The zero-point energy of springs on an infinite chain with bonds up to third neighbours

Each site has a position x and a momentum p = −i∂/∂x. H is the sum of h over all shifts of the site numbers. Enclose the ground-state energy per site, e₀, for
  (a) 2h = p₁² + x₁² + (x₁ − x₂)² + 2(x₁ − x₃)² + 2(x₁ − x₄)²
  (b) 2h = p₁² + x₁² + 2(x₁ − x₂)² + (x₁ − x₃)² + 3(x₁ − x₄)²
  (c) 2h = p₁² + x₁² + 4(x₁ − x₂)² + 4(x₁ − x₃)² + 4(x₁ − x₄)²

Bounds are rounded outwards (lower ones down, upper ones up), and the rounded matrix W has its diagonal lowered where the proof needs it. Percentages come from the rounded numbers as printed.

(a) The potential is xᵀKx/2, with K = {K₁₁ = 11, K₁₂ = −1, K₁₃ = −2, K₁₄ = −2}, symmetric and periodic, with traces taken per cell. Dropping the springs gives e₀ ≥ 1/2 = 0.5, and a product of Gaussians gives e₀ ≤ ½Σ√Kᵢᵢ = √11/2 ≤ 1.6584. The exact answer is ½ tr √K, so let W be a rounded, symmetric √K. With A = ∇ + Wx and R = K − W², 2H = A†·A + ΣWᵢᵢ + xᵀRx. If R is diagonally dominant then R ⪰ 0, and ½ tr W is a lower bound. The energy of the state exp(−xᵀWx/2) exceeds that by ¼ tr(RW⁻¹), which is at most (tr R)/(4w) if W ⪰ w > 0.

Keeping only the diagonal and the bonds, take W = {W₁₁ = 2.7, W₁₂ = −0.2, W₁₃ = −0.4, W₁₄ = −0.3}.
Then R = {R₁₁ = 3.13, R₁₂ = −0.32, R₁₄ = −0.54, R₁₅ = −0.28, R₁₆ = −0.24, R₁₇ = −0.09}, whose diagonal dominates by 0.19. So e₀ ≥ 1.35. Gershgorin's discs give w = 0.9, and e₀ ≤ 1.35 + 3.13/(4·0.9) = 799/360 ≤ 2.2195, which does not improve on the earlier upper bound.

Keeping only the entries with |i − j| ≤ 6, take W = {W₁₁ = 2.92, W₁₂ = −0.22, W₁₃ = −0.36, W₁₄ = −0.34, W₁₅ = −0.06, W₁₆ = −0.04, W₁₇ = −0.04}.
Then R = {R₁₁ = 1.8728, R₁₂ = −0.1672, R₁₃ = −0.1708, R₁₄ = −0.2552, R₁₅ = 0.0248, R₁₆ = −0.0552, R₁₇ = 0.0572, R₁₈ = −0.0872, R₁₉ = −0.0596, R₁,₁₀ = −0.032, R₁,₁₁ = −0.0064, R₁,₁₂ = −0.0032, R₁,₁₃ = −0.0016}, whose diagonal dominates by 0.032. So e₀ ≥ 1.46. Gershgorin's discs give w = 0.8, and e₀ ≤ 1.46 + 1.8728/(4·0.8) = 8181/4000 ≤ 2.0453, which does not improve on the earlier upper bound.

Hence 1.46 ≤ e₀ ≤ 1.6584, a gap of 17% of the upper bound on what the springs add (1.6584 − 0.5 = 1.1584). Numerically (uncertified) e₀ ≈ 1.6119, so the lower bound has 77% of the slack.

(b) Now K = {K₁₁ = 13, K₁₂ = −2, K₁₃ = −1, K₁₄ = −3}. Without springs, e₀ ≥ 1/2 = 0.5, and a product of Gaussians gives e₀ ≤ ½Σ√Kᵢᵢ = √13/2 ≤ 1.8028.

Keeping only the diagonal and the bonds, take W = {W₁₁ = 3, W₁₂ = −0.3, W₁₃ = −0.2, W₁₄ = −0.5}.
Then R = {R₁₁ = 3.24, R₁₂ = −0.52, R₁₃ = −0.19, R₁₄ = −0.12, R₁₅ = −0.34, R₁₆ = −0.2, R₁₇ = −0.25}, whose diagonal dominates by 0. So e₀ ≥ 1.5. Gershgorin's discs give w = 1, and e₀ ≤ 1.5 + 3.24/(4·1) = 2.31, which does not improve on the earlier upper bound.

Keeping only the entries with |i − j| ≤ 6, take W = {W₁₁ = 3.3, W₁₂ = −0.34, W₁₃ = −0.22, W₁₄ = −0.46, W₁₅ = −0.06, W₁₆ = −0.04, W₁₇ = −0.04}.
Then R = {R₁₁ = 1.3452, R₁₂ = −0.1712, R₁₃ = −0.0444, R₁₄ = −0.2088, R₁₅ = −0.01, R₁₆ = −0.0064, R₁₇ = −0.0012, R₁₈ = −0.1, R₁₉ = −0.058, R₁,₁₀ = −0.0416, R₁,₁₁ = −0.0064, R₁,₁₂ = −0.0032, R₁,₁₃ = −0.0016}, whose diagonal dominates by 0.0396. So e₀ ≥ 1.65. Gershgorin's discs give w = 0.98, and e₀ ≤ 1.65 + 1.3452/(4·0.98) ≤ 1.9932, which does not improve on the earlier upper bound.

Hence 1.65 ≤ e₀ ≤ 1.8028, a gap of 12% of the upper bound on what the springs add (1.8028 − 0.5 = 1.3028). Numerically e₀ ≈ 1.7474, so the lower bound has 64% of the slack.

(c) Now K = {K₁₁ = 25, K₁₂ = −4, K₁₃ = −4, K₁₄ = −4}. Without springs, e₀ ≥ 1/2 = 0.5, and a product of Gaussians gives e₀ ≤ ½Σ√Kᵢᵢ = 5/2 = 2.5.

Keeping only the diagonal and the bonds, take W = {W₁₁ = 4, W₁₂ = −0.5, W₁₃ = −0.5, W₁₄ = −0.5}.
Then R = {R₁₁ = 7.5, R₁₂ = −1, R₁₃ = −0.75, R₁₄ = −0.5, R₁₅ = −0.75, R₁₆ = −0.5, R₁₇ = −0.25}, whose diagonal dominates by 0. So e₀ ≥ 2. Gershgorin's discs give w = 1, and e₀ ≤ 2 + 7.5/(4·1) = 3.875, which does not improve on the earlier upper bound.

Keeping only the entries with |i − j| ≤ 6, take W = {W₁₁ = 4.38, W₁₂ = −0.54, W₁₃ = −0.52, W₁₄ = −0.5, W₁₅ = −0.1, W₁₆ = −0.08, W₁₇ = −0.06}.
Then R = {R₁₁ = 4.1516, R₁₂ = −0.4768, R₁₃ = −0.4724, R₁₄ = −0.4328, R₁₅ = −0.0832, R₁₆ = 0.008, R₁₇ = 0.0852, R₁₈ = −0.248, R₁₉ = −0.1524, R₁,₁₀ = −0.076, R₁,₁₁ = −0.0184, R₁,₁₂ = −0.0096, R₁,₁₃ = −0.0036}, whose diagonal dominates by 0.0188. So e₀ ≥ 2.19. Gershgorin's discs give w = 0.78, and e₀ ≤ 2.19 + 4.1516/(4·0.78) ≤ 3.5207, which does not improve on the earlier upper bound.

Hence 2.19 ≤ e₀ ≤ 2.5, a gap of 16% of the upper bound on what the springs add (2.5 − 0.5 = 2). Numerically e₀ ≈ 2.4152, so the lower bound has 73% of the slack.